Weighted cluster bounds for the t–J model on the diamond chain with flux π at n = 1/2

Spin-½ electrons move on an infinite one-dimensional lattice with sites A, B and C in each cell, and the operators c are projected so that no site is doubly occupied. Each cell's bonds, with the far end's cell offset in brackets, are A–B, A–C, B–A(1), with t = 1; C–A(1), with t = −1. Coordination numbers are 4 for A, and 2 for B and C.

  H = Σ_bonds [−t T_ij + J(S_i·S_j − (1/4) n_i n_j)],

with T_ij = Σ_σ (c†_iσ c_jσ + h.c.), n_i = n_i↑ + n_i↓ and S_i the spin at i. Here J = 1. There are n = 1/2 electrons per site, or 3/2 per cell, and e is the ground-state energy per site. How well do clusters of 2 to 10 sites bound e from below?

Bounds are rounded outwards (lower ones down, upper ones up). Unless stated otherwise, gaps and percentages come from the printed numbers.

Single bonds. First write H as a sum of two-site operators h.
  4 per cell (1 = A, 2 = B): h = −T_12 + S_1·S_2 − 0.25 n_1 n_2. With N = 0 to 2 electrons the lowest levels are 0, −1 and −1.
The minima add, so e ≥ 4 × (−1)/3 ≥ −1.3334.

Upper bounds come from trial states. Uncorrelated sites, filled at random, have energy −1/12. A Fermi sea with one fixed spin direction on each site (a net spin of 0.25 per site) gives e ≤ −0.66666. Matrix-product states of bond dimension 16, 40 and 100 give e ≤ −0.82509, −0.82520 and −0.82521. A gap is the distance from a lower bound to −0.82521, relative to the energy −1/12 + 0.82521 ≈ 0.74188 gained over the uncorrelated sites.

Anderson's clusters. Averaging a ground state over the lattice's symmetries keeps its energy and gives equivalent terms equal means. The equivalent sites are B ~ C. Symmetries may change signs of c, so within a type a hopping on a bond of opposite t counts with a minus sign. So if a cluster operator h has the same total coefficient, for each type of term, as one cell of H − μ Σ n_i, then 3e − 1.5μ = ⟨h⟩, which is at least the lowest level λ of h over all sectors of particle number and Sᶻ. Each bound has its own best μ, and a cluster's means refer to a mixture of the lowest states of h with the right density. The table gives the lower bound on e when each total is shared equally, and when the shares are optimized. Sites are named by position, so B1 is site B of cell 1.
row | sites | shape | bonds | largest sector | equal weights | optimized | gap | seconds
(a) | A0 B0 C0 | path | 2 | 6 | −1.13808 | −1.13808 | 42% | <0.1
(b) | A0 B0 A1 | path | 2 | 6 | −1.14853 | −1.14853 | 44% | <0.1
(c) | A0 B0 C0 A1 | 4-ring | 4 | 12 | −0.94386 | −0.94386 | 16% | <0.1
(d) | A0 B0 C0 A1 B1 | 4-ring, one dangling site | 5 | 30 | −0.93736 | −0.87361 | 6.5% | 0.2
(e) | A0 B0 C0 A1 B1 C1 | 4-ring, two dangling sites | 6 | 90 | −0.96287 | −0.85581 | 4.1% | 0.3
(f) | A0 B0 C0 A1 B1 C1 A2 | two 4-rings | 8 | 210 | −0.88377 | −0.83620 | 1.5% | 0.6
(g) | A0 B0 C0 A1 B1 C1 A2 B2 | two 4-rings, one dangling site | 9 | 560 | −0.89644 | −0.83532 | 1.4% | 2
(h) | A0 B0 C0 A1 B1 C1 A2 B2 C2 | two 4-rings, two dangling sites | 10 | 1680 | −0.90649 | −0.83382 | 1.2% | 4
(i) | A0 B0 C0 A1 B1 C1 A2 B2 C2 A3 | three 4-rings | 12 | 4200 | −0.86420 | −0.82941 | 0.57% | 25
With equal weights (e), (g) and (h) each lose to some smaller cluster. Optimized, (e) with 6 sites beats every equal-weight row.

Number the sites as listed, from 1. Row (d) has bonds 12 13 24 34 45. Its optimized weights, at μ = −0.8, round to
  h = −0.69 T_12 − 0.69 T_13 − 1.09 T_24 + 1.09 T_34 − 0.44 T_45 + 1.19 S_1·S_2 + 1.19 S_1·S_3 + 0.92 S_2·S_4 + 0.92 S_3·S_4 − 0.22 S_4·S_5 − 0.56 n_1 n_2 − 0.57 n_1 n_3 − 0.11 n_2 n_4 − 0.11 n_3 n_4 + 0.35 n_4 n_5 + 1.05 n_1 − 0.25 n_4 + 0.94 n_2 + 0.93 n_3 − 0.27 n_5.
With 0, 1, 2, … electrons the lowest levels are about 0.00, −1.425, −1.426, −1.424, −1.34, −0.72. The proved minimum gives e ≥ [−1.42561 − 0.8 × 1.5]/3 ≥ −0.87521. A separate certificate, not shown, has less rounded coefficients, and its own minimum over all particle numbers gives −0.87361.

Row (e) has bonds 12 13 24 34 45 46. In its certificate, at μ = −0.812, h is the sum over rows of the coefficient times the average of the operators.
operators | equal share | mean at equal shares (uncertified) | optimized coefficient, rounded
T_ij, total −4:
  T_12 | 1/6 | 0.67 | −0.722
  T_13 | 1/6 | 0.67 | −0.722
  T_24 | 1/6 | 0.49 | −1.073
  −T_34 | 1/6 | 0.49 | −1.072
  T_45, T_46 | 1/3 | 0.62 | −0.411
S_i·S_j, total 4:
  S_1·S_2 | 1/6 | 0.01 | 1.229
  S_1·S_3 | 1/6 | 0.01 | 1.228
  S_2·S_4 | 1/6 | −0.10 | 0.891
  S_3·S_4 | 1/6 | −0.10 | 0.89
  S_4·S_5, S_4·S_6 | 1/3 | −0.14 | −0.238
n_i n_j, total −1:
  n_1 n_2 | 1/6 | 0.16 | −0.629
  n_1 n_3 | 1/6 | 0.16 | −0.629
  n_2 n_4 | 1/6 | 0.28 | −0.447
  n_3 n_4 | 1/6 | 0.28 | −0.446
  n_4 n_5, n_4 n_6 | 1/3 | 0.19 | 1.151
n_i on A, total 0.812:
  n_1 | 1/2 | 0.53 | 1.116
  n_4 | 1/2 | 0.63 | −0.304
n_i on B and C, total 1.624:
  n_2 | 1/4 | 0.52 | 1.195
  n_3 | 1/4 | 0.52 | 1.195
  n_5, n_6 | 1/2 | 0.41 | −0.766
The levels are about 0.00, −1.312, −1.350, −1.349, −1.350, −1.26, −0.69. The proved minimum gives e ≥ [−1.34997 − 0.812 × 1.5]/3 = −0.85599. A separate certificate with less rounded coefficients gives −0.85581. Equal weights let ⟨T_13⟩ exceed ⟨−T_34⟩ by 0.18, and the optimum brings both to about 0.50.

Reweighting (e) gains 0.10706, or 78% of its gap at equal weights. By the unrounded bounds of separate runs, reweighting only S_i·S_j gives 27% of that gain, only T_ij gives 17%, only n_i n_j gives 13% and only n_i gives 5%. Reweighting all but S_i·S_j gives 45%, all but T_ij gives 80%, all but n_i n_j gives 92% and all but n_i gives 81%.

The gap 0.03060 of (e) splits among the terms of H by the difference of their uncertified means (each T as on the first bond of its type):
term | coefficient per site | mean in the bound | in the best trial state | part of the gap
T_ij | −4/3 | 0.49762 | 0.50634 | −0.0116
S_i·S_j | 4/3 | −0.08905 | −0.05923 | 0.0398
n_i n_j | −1/3 | 0.22073 | 0.21341 | 0.0024

Result: −0.82941 ≤ e ≤ −0.82521, a gap of 0.57%. The lower bound comes from row (i), by a separate certificate that is not shown. The best mean-field energy found, −0.66666, is too high by 0.15855 to 0.16275.